Choosing moments to bound the energy of a C₁₂H₁₂ hydrocarbon with one square in the Hubbard model

The molecule is C₁₂H₁₂, with the SMILES C=CC(C=C)=CC1=CC(=C)C1=C. Its 12 carbons, numbered in that order, have one π orbital each, and the 12 bonds are 1–2–3–4–5, 6–7–8–9–10, 11–12, 3–6, 7–11 and 9–11. The Hamiltonian is H = −t Σ hᵢⱼ + U Σ nᵢ↑nᵢ↓, where hᵢⱼ = Σσ (c†ᵢσ cⱼσ + h.c.) hops along a bond. Here t = 1 and U = 8, so energies are in units of t.

E₀ is the lowest energy of this finite lattice model with 12 π electrons. Which of nine families of constraints raise a lower bound on it most cheaply?

Bounds are rounded outwards (lower ones down, upper ones up). Unless stated otherwise, gaps and percentages come from the printed numbers.

The Hückel levels are ±2.380, ±1.920, ±1 (twice), ±0.751 and ±0.291, so 12 free electrons close a shell below a gap of 0.582, at a total of −14.68. With the interaction, the best determinant found, which breaks spin symmetry with |n↑ − n↓| up to 0.97, gives E₀ ≤ −2.9236, and a Lanczos vector of spin 0 over 853,776 determinants gives E₀ ≤ −3.8782. Their difference, 0.9546, serves as the correlation energy.

A ground state makes the matrix ⟨A†B⟩ positive semidefinite for A, B in any list of operators, and has ⟨A†(Σnᵢ − 12)⟩ = 0, so the least ⟨H⟩ under these conditions is a lower bound. The first list has 1, cᵢσ, nᵢ, nᵢ↑nᵢ↓, cᵢ↑cᵢ↓, the spins Sᵢ and their adjoints. Averaging over spin rotations, particle–hole conjugation and the symmetry (1↔5, 2↔4) leaves 228 unknown moments, and the bound is −14.6850, which up to rounding is no better than dropping the interaction. No state has the optimal moments found. They make atom 11 empty, single and double with probabilities p₀ = 0.000, p₁ = 1.000 and p₂ = 0.000, for which Cauchy–Schwarz limits √(⟨h₇,₁₁⟩² + ⟨h₉,₁₁⟩² + ⟨h₁₁,₁₂⟩²) to √(8p₁)(√p₀ + √p₂) = 0.00, yet they have √(0.684² + 0.635² + 1.765²) = 2.00.

At atom 3 the equations of motion are
  [c₃↑, H] = −c₂↑ − c₄↑ − c₆↑ + 8n₃↓c₃↑,
  [n₃↓c₃↑, H] = 8n₃↓c₃↑ − (n₃↓c₂↑ − S⁻₃c₂↓ + c†₂↓c₃↑c₃↓) − (n₃↓c₄↑ − S⁻₃c₄↓ + c†₄↓c₃↑c₃↓) − (n₃↓c₆↑ − S⁻₃c₆↓ + c†₆↓c₃↑c₃↓).
They suggest some of these nine candidates, each taken together with adjoints, spin-rotated images and i ↔ j:
- Hubbard operators: nᵢ↓cᵢ↑ on the 12 atoms
- bond hops: c†ᵢσ cⱼσ′ on the 12 bonds
- spin-dressed electrons: Sᶻᵢcⱼ↑ + S⁻ᵢcⱼ↓ on the 12 bonds
- charge-dressed electrons: nᵢcⱼ↑ on the 12 bonds
- pair-dressed holes: c†ⱼ↓cᵢ↑cᵢ↓ on the 12 bonds
- electron triples: cᵢ↑cᵢ↓cⱼ↑ on the 12 bonds
- assisted hops: Σσ (nᵢ,−σ − ½)c†ᵢσ cⱼσ on the 12 bonds
- distant spin dressings: Sᶻᵢcₖ↑ + S⁻ᵢcₖ↓ on the 14 pairs i, k two bonds apart
- three-site density matrices: ρ ⪰ 0 on the 16 connected triples

Each round tries every candidate left. The table gives the share of the remaining gap that it closes, and in brackets the moments that it adds. Of those that close at least 2% and a third of the round's largest share, the best per added moment is kept. A row ends when its family is kept. We stop after six rounds. Figures for sets whose bounds aren't printed use unrounded values.

candidate | round 1 | round 2 | round 3 | round 4 | round 5 | round 6
Hubbard operators | 89% (68)
bond hops | 86% (260) | 3% (260) | 18% (246) | 1% (191) | 1% (191) | 2% (191)
spin-dressed electrons | 0% (175) | 58% (249)
charge-dressed electrons | 81% (175) | 18% (249) | 3% (383) | 10% (315) | 8% (449) | 10% (589)
pair-dressed holes | 64% (152) | 5% (236) | 1% (397) | 13% (315)
electron triples | 0% (118) | 0% (108) | 0% (108) | 0.2% (67) | 1% (67) | 0.5% (67)
assisted hops | 66% (531) | 0% (521) | 0% (521) | 0.4% (384) | 1% (384) | 0.2% (384)
distant spin dressings | 0% (216) | 24% (313) | 62% (499) | 19% (472) | 21% (612)
three-site density matrices | 88% (497) | 32% (464) | 56% (396)

round | added | moments | largest block | seconds for the kept set | E₀ ≥ | gap/correlation energy
1 | Hubbard operators | 296 | 20 | 0.1 | −5.0218 | 120%
2 | spin-dressed electrons | 545 | 40 | 0.2 | −4.3628 | 51%
3 | three-site density matrices | 941 | 40 | 1.7 | −4.0929 | 22%
4 | pair-dressed holes | 1256 | 60 | 2.5 | −4.0644 | 20%
5 | distant spin dressings | 1868 | 83 | 5.2 | −4.0261 | 15%
6 | charge-dressed electrons | 2457 | 103 | 12 | −4.0109 | 14%

The spin-dressed electrons work together with the Hubbard operators: they raise the bound by under 0.001 in round 1, but by 0.6590 in round 2. Once the Hubbard operators are in, the gain from three-site density matrices falls from 9.472 to 0.369. Leaving one family out of the final set multiplies its gap by 3.6 (Hubbard operators), 2.5 (spin-dressed electrons), 1.10 (three-site density matrices), 1.16 (pair-dressed holes), 1.29 (distant spin dressings) and 1.11 (charge-dressed electrons).

Here are some uncertified moments of the optima found, beside the symmetry-averaged trial state's. Spin correlations are left out where the energy needn't fix them yet.

moment | round 1 | round 2 | round 6 | trial state
⟨n₁↑n₁↓⟩ | 0.024 | 0.024 | 0.025 | 0.025
⟨n₂↑n₂↓⟩ | 0.042 | 0.040 | 0.039 | 0.037
⟨n₃↑n₃↓⟩ | 0.055 | 0.052 | 0.049 | 0.046
⟨n₆↑n₆↓⟩ | 0.038 | 0.039 | 0.039 | 0.036
⟨n₇↑n₇↓⟩ | 0.052 | 0.050 | 0.048 | 0.046
⟨n₈↑n₈↓⟩ | 0.035 | 0.035 | 0.036 | 0.034
⟨n₉↑n₉↓⟩ | 0.053 | 0.050 | 0.048 | 0.046
⟨h₁₂⟩ | 0.832 | 0.796 | 0.805 | 0.827
⟨h₂₃⟩ | 0.706 | 0.601 | 0.501 | 0.452
⟨h₃₆⟩ | 0.718 | 0.694 | 0.713 | 0.709
⟨h₆₇⟩ | 0.732 | 0.673 | 0.611 | 0.502
⟨h₇₈⟩ | 0.682 | 0.637 | 0.650 | 0.671
⟨h₇,₁₁⟩ | 0.623 | 0.527 | 0.457 | 0.430
⟨h₈₉⟩ | 0.676 | 0.610 | 0.546 | 0.476
⟨S₁·S₂⟩ | – | −0.598 | −0.602 | −0.626
⟨S₂·S₃⟩ | – | −0.384 | −0.261 | −0.218
⟨S₃·S₆⟩ | – | −0.482 | −0.472 | −0.482
⟨S₆·S₇⟩ | – | −0.460 | −0.366 | −0.268
⟨S₇·S₈⟩ | – | −0.448 | −0.423 | −0.467
⟨S₇·S₁₁⟩ | – | −0.342 | −0.209 | −0.215

With the multipliers checked in interval arithmetic, the families kept give −4.0109 ≤ E₀ ≤ −3.8782. For other values of U, here is the bracket with the first list and Hubbard operators, and the share of it that one more family closes.

U | 1 | 2 | 4 | 16
E₀ ≤ | −11.954 | −9.749 | −6.717 | −2.033
E₀ ≥ | −12.133 | −10.267 | −7.735 | −2.837
bond hops | 0% | 2% | 4% | 2%
spin-dressed electrons | 54% | 56% | 56% | 61%
charge-dressed electrons | 23% | 18% | 16% | 16%
pair-dressed holes | 13% | 10% | 7% | 2%
electron triples | 0% | 0% | 0% | 0%
assisted hops | 0% | 0% | 0% | 0%
distant spin dressings | 42% | 38% | 32% | 14%
three-site density matrices | 10% | 16% | 23% | 39%